The electric field gradient at N12 in phenazine from energy bounds alone

Phenazine, C₁₂H₈N₂, has the SMILES c1ccc2nc3ccccc3nc2c1, whose order numbers its heavy atoms. It is held planar, with these (y, z) in Å and their images under y → −y and z → −z: C1 (−0.71, −3.57), C3 (1.42, −2.39), C4 (0.72, −1.14), N5 (1.43, 0). Hydrogens lie on the outer bisectors, with C–H = 1.09 Å. Ĥ is the Coulomb Hamiltonian of 8 of its 14 valence π electrons (86 electrons in all are frozen) in 9 orbitals: π₄² π₅² π₆² π₇² of Hartree–Fock (RHF) in 6-31G, and the lowest 5 of the 7 virtual π combinations closest to the STO-3G space. Its rounded integrals define a finite-basis problem, not the continuum one. Energies are in mEh, with totals counted from E(RHF) = −567.751 Eh. The Fock levels are π₄ −437, π₅ −355, π₆ −328, π₇ −292, π₈ 86 (20% each on N12 and N5), π₉ 177, π₁₀ 223, π₁₁ 273 (11% each on N12 and N5) and π₁₂ 300. Percentages are uncertified weights of orbitals on atoms and, below, of vectors in excitations i → a of the RHF determinant (only the largest are listed).

ψ is the lowest of 1368 ¹Ag states (in D₂h), and A is the electric field gradient at N12, Σq(3x² − r²)/r⁵ over all other charges q, about that nucleus, averaged over its D₂h images (in a.u.). Operators are projected on these states. Enclose ⟨A⟩ in ψ from the concavity of the lowest energy of Ĥ + λA, using a sharp floor under the second level and these trial states, found anew at each λ in fixed orbitals: Ritz vectors in the Hartree–Fock determinant's Krylov spaces. Bounds are rounded outwards. Widths are taken from the printed bounds; other table entries, intermediate steps and diagnostics use unrounded values.

As exceptions, the worked example's bounds on ⟨A⟩, its δ, each λ* and ratios quoted in the text come from the printed numbers. The Ritz bound U is rounded up, and Temple's L down.

Shell by shell, RHF gives 1.4130 (nuclei and frozen electrons) − 2×0.0882 (π₄) + 2×0.0053 (π₅) + 2×0.0083 (π₆) − 2×0.2031 (π₇) ≈ 0.86. A's spectrum lies between A₋ = −1.76 and A₊ = 1.49. With ψ as a trial state, the lowest ¹Ag level of Ĥ + λ(A − 0.86) obeys E₀(λ) ≤ E₀(0) + λ(⟨A⟩ − 0.86). So ⟨A⟩ is enclosed by a Ritz bound U ≥ E₀(0) and Temple's L = E − σ²/(β − E) ≤ E₀(±λ), where E and σ are a trial state's mean energy and spread. β is the second level (at λ = 0, 33% π₄ → π₈) rounded down, and is proved by an untimed Cholesky factorization after lifting the lowest state. λ is in mEh per a.u.

Krylov 4 (4 functions) has U = −64.64. At λ = 50, L = −67.650 − 29.001²/(211 + 67.650) ≈ −70.67, so ⟨A⟩ ≥ 0.86 + (−70.67 + 64.64)/50 ≈ 0.73. At λ = −50, L = −64.924 − 27.194²/(252 + 64.924) ≈ −67.26, so ⟨A⟩ ≤ 0.86 + (−64.64 + 67.26)/50 ≈ 0.92.
λ | E | σ | β | L | ⟨A⟩
−200 | −80.63 | 32.5 | 242 | −83.92 | ≤ 0.96
−100 | −67.95 | 28.6 | 253 | −70.49 | ≤ 0.92
−50 | −64.92 | 27.2 | 252 | −67.26 | ≤ 0.92
−20 | −64.40 | 26.8 | 246 | −66.72 | ≤ 0.97
−10 | −64.46 | 26.8 | 243 | −66.81 | ≤ 1.08
0 | −64.65 | 26.9 | 239 | −67.04 | –
10 | −64.97 | 27.1 | 234 | −67.43 | ≥ 0.58
20 | −65.42 | 27.4 | 229 | −67.98 | ≥ 0.69
50 | −67.65 | 29.0 | 211 | −70.67 | ≥ 0.73
100 | −74.62 | 34.4 | 174 | −79.39 | ≥ 0.71
200 | −104.31 | 56.4 | 73 | −122.26 | ≥ 0.57

Summed over excited states, the uncertified curvature −E₀″(0) is χ = 2×0.153²/333 (26% π₆ → π₁₀) + 2×0.307²/394 (33% π₇ → π₁₂) + 2×0.247²/432 (27% π₆ → π₁₀) + 2×0.169²/479 (16% π₆ π₇ → π₈ π₉) + … ≈ 0.00135. If the uncertainty δ = U − L(0) = 2.40 and χ stayed constant, ±λ would give a width of 2δ/λ + χλ, which is least, 0.16, at λ* = √(4.80/0.00135) ≈ 60. Of the actual 0.19, rounding aside, about 44% comes from the errors of L, 39% from curvature and the rest from the error of U. Upper bounds E cannot replace L: doing so at λ = ±1 would claim [0.83408, 0.83538], and miss the true 0.83346.

For each trial space, trying round λ in a range set by λ*, the excitation gap and A's spread, and with the width in units of 0.0240, the distance from RHF's 0.8575 to the uncertified true 0.8335:
trial | dimension | ms each | δ | λ* | best λ tried | lower | upper | width
RHF | 1 | <0.1 | 200 | 540 | 100, −200 | A₋ | A₊ | 140
Krylov 2 | 2 | 3 | 27 | 200 | 100, −200 | 0.37 | 1.13 | 32
Krylov 4 | 4 | 5 | 2.4 | 60 | ±50 | 0.73 | 0.92 | 7.9
Krylov 6 | 6 | 8 | 0.30 | 21 | ±20 | 0.803 | 0.861 | 2.4
Krylov 8 | 8 | 11 | 0.039 | 7.6 | ±10 | 0.822 | 0.844 | 0.92
Krylov 12 | 12 | 16 | 0.00031 | 0.68 | ±0.5 | 0.8324 | 0.8345 | 0.087

From Krylov 4 to Krylov 12, δ shrinks 7700-fold and the width 90-fold. The RHF value, 0.85748, is first excluded by Krylov 8, and Krylov 12 proves that correlation in this space lowers ⟨A⟩ by 0.0229 to 0.0251 a.u. ⟨A⟩ is positive, as Krylov 2 is the first to prove. Of the uncertified shift, −0.0240, changes of occupation (chiefly π₅ −0.048, π₆ −0.049, π₇ −0.074, π₈ +0.066 and π₁₀ +0.046) supply −0.0379. The other 0.0139 is off-diagonal, A_pq times the density matrix, with its largest terms from π₈–π₁₁ (2×0.504×0.0227 ≈ 0.023), π₄–π₁₁ (2×0.191×(−0.0167) ≈ −0.0064) and π₇–π₁₂ (2×0.232×(−0.0125) ≈ −0.0058).